At which order in the interaction does each density-matrix bound fail? 1,2,5-thiadiazole (C₂H₂N₂S), (8e, 8o)

The model geometry is planar C2v, with these bond lengths in Å: C1–C2 1.41; C1–N2, C2–N1 1.31; each N–S 1.62; C1–H1, C2–H2 1.07. Angles: N2–C1–C2 113°, H1–C1–C2 127°. H is the Coulomb Hamiltonian of 8 electrons in the 8 active orbitals of a ¹A₁ CASSCF/cc-pVDZ solution, with 18 inner orbitals (10 a₁, 2 b₁, 6 b₂) kept full. The orbitals listed are the canonical Hartree–Fock orbitals of this H. This finite model is defined by its integrals in double precision, and its lower bounds say nothing about the continuum.

Orbitals (C2v labels; main atomic weights):
1 (a₁): σ(C–N); N 2p 51%, C 2p 38%
2 (b₂): σ(C–N); N 2p 52%, C 2p 27%
3 (b₁): π(C–C, C–N); C 2p 70%, N 2p 28%
4 (a₂): π(C–N); N 2p 74%, C 2p 25%
5 (b₁): π*(C–N, N–S); N 2p 60%, C 2p 27%
6 (a₂): π*(C–C, C–N); C 2p 73%, N 2p 25%
7 (a₁): σ*(C–N); C 2p 33%, N 2p 29%, C 2s 18%
8 (b₂): σ*(C–N); C 2p 32%, N 2p 26%, C 2s 24%

The determinant Φ with occupations |22220000⟩ lies at −583.2964 hartree. E is H's lowest singlet eigenvalue, in millihartree (mEh) from there, and −E will be called the correlation energy. Now let F be Φ's Fock operator and H(λ) = F + λ(H − F), with integrals again in double precision. E(λ) is its lowest singlet eigenvalue minus ⟨Φ|H(λ)|Φ⟩. How do the lower bounds on E(λ)/λ² depend on λ?

Energy bounds are rounded outwards (lower ones down, upper ones up). The gaps and percentages that follow come from the printed numbers.

⟨H⟩ is linear in the one- and two-electron density matrices (the moments), so its minimum under conditions that every state obeys is a lower bound, here certified in interval arithmetic. The minimizing moments are called the optimum. With annihilators a, occupations n = a†a and their total N, ⟨B†B⟩ ≥ 0 for any linear combination B of monomials aa (D), a†a† (Q) or a†a (G). For aaa (T1) or a†aa (T2), the three-electron terms cancel in ⟨B†B + BB†⟩ ≥ 0. The moments are spin-invariant, and obey the sum rules ⟨X(N − 8)⟩ = ⟨XS_z⟩ = 0 for X = 1 or a†a.

The orbital energies are −835, −830, −513, −425, 178, 339, 815, 960 mEh. As λ → 0, E/λ² tends to the MP2 energy. In it, moving electrons i,j → a,b gives −c(x² + y² − xy)/Δ, with the repulsion integrals x = (i,a|j,b) and y = (i,b|j,a), the rise Δ in orbital energies, and c = 1, 2 or 4 orderings of the indices. The largest terms are:
3,4 → 5,6: (3,5|4,6) = −73 and (3,6|4,5) = −44, so −4×(73² + 44² − 73×44)/1455 = −11.1
4,4 → 5,5: (4,5|4,5) = 108, so −108²/1206 = −9.7
1,2 → 7,8: (1,7|2,8) = −94 and (1,8|2,7) = −81, so −4×(94² + 81² − 94×81)/3440 = −9.1
2,4 → 5,7: (2,5|4,7) = 12 and (2,7|4,5) = 70, so −4×(12² + 70² − 12×70)/2248 = −7.5
1,4 → 6,7: (1,6|4,7) = 10 and (1,7|4,6) = 69, so −4×(10² + 69² − 10×69)/2414 = −6.9
1,3 → 5,7: (1,5|3,7) = −8 and (1,7|3,5) = −67, so −4×(8² + 67² − 8×67)/2341 = −6.9
2,4 → 6,8: (2,6|4,8) = −13 and (2,8|4,6) = −68, so −4×(13² + 68² − 13×68)/2554 = −6.1
From unrounded integrals, all terms add up to −95.63 (uncertified).

Bounds on E/λ², from above by the numerically exact full-CI state Ψ, with each gap as a share of that correlation energy. Pauli caps each spin orbital at one electron, and – was not solved.
λ | weight of Φ | upper | D+Pauli | DQ | DG | DQG | DQG+T1 | DQG+T1+T2
1/32 | 0.99995 | −96.195 | −112615 (116969%) | −537 (458%) | −103.00 (7.1%) | −100.89 (4.9%) | −97.030 (0.87%) | –
1/16 | 0.99981 | −96.775 | −56536 (58320%) | −529 (447%) | −103.65 (7.1%) | −101.50 (4.9%) | −97.605 (0.86%) | –
1/8 | 0.9992 | −97.9657 | −28492 (28984%) | −514 (425%) | −104.98 (7.2%) | −102.79 (4.9%) | −98.794 (0.85%) | −97.9673 (0.0016%)
1/4 | 0.9967 | −100.4753 | −14461 (14293%) | −489 (387%) | −107.85 (7.3%) | −105.60 (5.1%) | −101.349 (0.87%) | −100.4843 (0.0090%)
1/2 | 0.9850 | −106.1169 | −7443 (6914%) | −455 (329%) | −114.48 (7.9%) | −112.22 (5.8%) | −107.298 (1.1%) | −106.1735 (0.053%)
1 | 0.916 | −121.292 | −3980 (3181%) | −1165 (860%) | −132.93 (9.6%) | −131.09 (8.1%) | −124.09 (2.3%) | −121.670 (0.31%)
2 | 0.169 | −201.344 | −2270 (1027%) | −1807 (797%) | −218.35 (8.4%) | −215.47 (7.0%) | −207.49 (3.1%) | −203.055 (0.85%)
−1/2 | 0.9903 | −87.5903 | −11590 (13132%) | −772 (781%) | −94.12 (7.5%) | −92.60 (5.7%) | −88.909 (1.5%) | −87.6151 (0.028%)
−1 | 0.967 | −81.111 | −6619 (8060%) | −2509 (2993%) | −88.19 (8.7%) | −87.38 (7.7%) | −83.44 (2.9%) | −81.317 (0.25%)
seconds at λ = 1 | – | – | 0.05 | 0.05 | 0.08 | 0.1 | 0.3 | 1.7

If a gap in E goes as λᵖ, then doubling λ multiplies the gap in E/λ² by 2ᵖ⁻².
conditions | λ | p
D+Pauli | 1/32 to 1/16 | 2 + log₂(56439.225/112518.805) = 1.0
DQ | 1/32 to 1/16 | 2 + log₂(432.225/440.805) = 2.0
DG | 1/32 to 1/16 | 2 + log₂(6.875/6.805) = 2.0
DQG | 1/32 to 1/16 | 2 + log₂(4.725/4.695) = 2.0
DQG+T1 | 1/32 to 1/16 | 2 + log₂(0.830/0.835) = 2.0
DQG+T1+T2 | 1/8 to 1/4 | 2 + log₂(0.0090/0.0016) = 4.5
To judge by these couplings: D+Pauli fails already at first order; DQ, DG, DQG and DQG+T1 get the second-order (MP2) term wrong; DQG+T1+T2 has an error that falls much faster than λ².

An eigenvalue is the least value of a condition's mean square over B with coefficients of norm 1. These are uncertified, like the moments below (– if above −10⁻⁵).
λ | 1/8 | 1/4 | 1/2 | 1 | 2 | −1/2 | −1
G at the DQ optimum | −0.022 | −0.080 | −0.29 | −3.0 | −3.0 | −0.45 | −3.0
T1 at the DQG optimum | −0.00005 | −0.00024 | −0.0012 | −0.0066 | −0.056 | −0.00071 | −0.0030
T2 at the DQG optimum | −0.00009 | −0.00041 | −0.0020 | −0.011 | −0.080 | −0.0013 | −0.0050

At λ = 1/4, the DQ optimum violates G, for example on orbitals 1, 2 [σ(C–N)], 3 [π(C–C, C–N)] and 4 [π(C–N)]. Take B₁ = a†₁↑a₄↑ and B₂ = a†₂↑a₃↑.
rounded mean of | Ψ | DQ
B₁†B₁ = (1−n₁↑)n₄↑ = n₄↑ − n₁↑n₄↑ | 0.000 | −0.001
B₂†B₂ = (1−n₂↑)n₃↑ = n₃↑ − n₂↑n₃↑ | 0.000 | −0.001
B₁†B₂ = a†₄↑a₁↑a†₂↑a₃↑ = −a†₂↑a†₄↑a₃↑a₁↑ | 0.000 | 0.004
The last column's −0.001 for B₁ is already impossible, and the cross term makes it worse. For B = B₁ − B₂, ⟨B†B⟩ = −0.001 − 0.001 − 2×0.004 = −0.010, against 0.000 in Ψ.

At λ = 1/4, the DQG optimum violates T1, for example on orbitals 3 [π(C–C, C–N)], 4 [π(C–N)], 5 [π*(C–N, N–S)] and 6 [π*(C–C, C–N)]. Take B₁ = a₆↓a₆↑a₄↑ and B₂ = a₆↓a₅↑a₃↑ (braces are anticommutators).
rounded mean of | Ψ | DQG
{B₁†, B₁} = n₄↑n₆↑n₆↓ + (1−n₄↑)(1−n₆↑)(1−n₆↓) = 1 − n₄↑ − n₆↑ − n₆↓ + n₄↑n₆↑ + n₄↑n₆↓ + n₆↑n₆↓ | 0.00096 | 0.00105
{B₂†, B₂} = n₃↑n₅↑n₆↓ + (1−n₃↑)(1−n₅↑)(1−n₆↓) | 0.00024 | 0.00002
{B₁†, B₂} = [n₆↓ + (1−n₆↓)]a†₄↑a†₆↑a₅↑a₃↑ = a†₄↑a†₆↑a₅↑a₃↑ | 0.00043 | 0.00036
In the last column the cross term's size exceeds the Cauchy–Schwarz limit √(0.00105×0.00002) = 0.00014. For B = B₁ − 2B₂, ⟨B†B + BB†⟩ = 0.00105 + 4×0.00002 − 4×0.00036 = −0.00031, against 0.00020 in Ψ.

At λ = 2, the DQ optimum violates G, for example on orbitals 1, 2 [σ(C–N)], 3 [π(C–C, C–N)] and 4 [π(C–N)]. Take B₁ = a†₂↑a₄↓ and B₂ = a†₁↑a₃↓.
rounded mean of | Ψ | DQ
B₁†B₁ = (1−n₂↑)n₄↓ = n₄↓ − n₂↑n₄↓ | 0.042 | −0.145
B₂†B₂ = (1−n₁↑)n₃↓ = n₃↓ − n₁↑n₃↓ | 0.053 | −0.241
B₁†B₂ = a†₄↓a₂↑a†₁↑a₃↓ = −a†₁↑a†₄↓a₃↓a₂↑ | 0.001 | −1.182
The last column's −0.241 for B₂ is already impossible, and the cross term makes it worse. For B = B₁ + B₂, ⟨B†B⟩ = −0.145 − 0.241 − 2×1.182 = −2.750, against 0.097 in Ψ.

At λ = 2, the DQG optimum violates T1, for example on orbitals 1, 2 [σ(C–N)] and 8 [σ*(C–N)]. Take B₁ = a₈↑a₂↓a₂↑ and B₂ = a₈↑a₁↓a₁↑.
rounded mean of | Ψ | DQG
{B₁†, B₁} = n₂↑n₂↓n₈↑ + (1−n₂↑)(1−n₂↓)(1−n₈↑) = 1 − n₂↑ − n₂↓ − n₈↑ + n₂↑n₂↓ + n₂↑n₈↑ + n₂↓n₈↑ | 0.063 | 0.034
{B₂†, B₂} = n₁↑n₁↓n₈↑ + (1−n₁↑)(1−n₁↓)(1−n₈↑) | 0.020 | 0.023
{B₁†, B₂} = [n₈↑ + (1−n₈↑)]a†₂↑a†₂↓a₁↓a₁↑ = a†₂↑a†₂↓a₁↓a₁↑ | 0.026 | 0.041
In the last column the cross term's size exceeds the Cauchy–Schwarz limit √(0.034×0.023) = 0.028. For B = B₁ − B₂, ⟨B†B + BB†⟩ = 0.034 + 0.023 − 2×0.041 = −0.025, against 0.031 in Ψ.

At λ = −1, the DG optimum violates Q, for example on orbitals 1, 2 [σ(C–N)]. For B = a†₁↑a†₂↓, B†B = (1−n₁↑)(1−n₂↓) = 1 − n₁↑ − n₂↓ + n₁↑n₂↓ has the mean 0.0009 in Ψ, but −0.0010 in that optimum.

The DQ gap is 90 times the DG gap with repulsion (λ = 1), and 343 times it with attraction (λ = −1).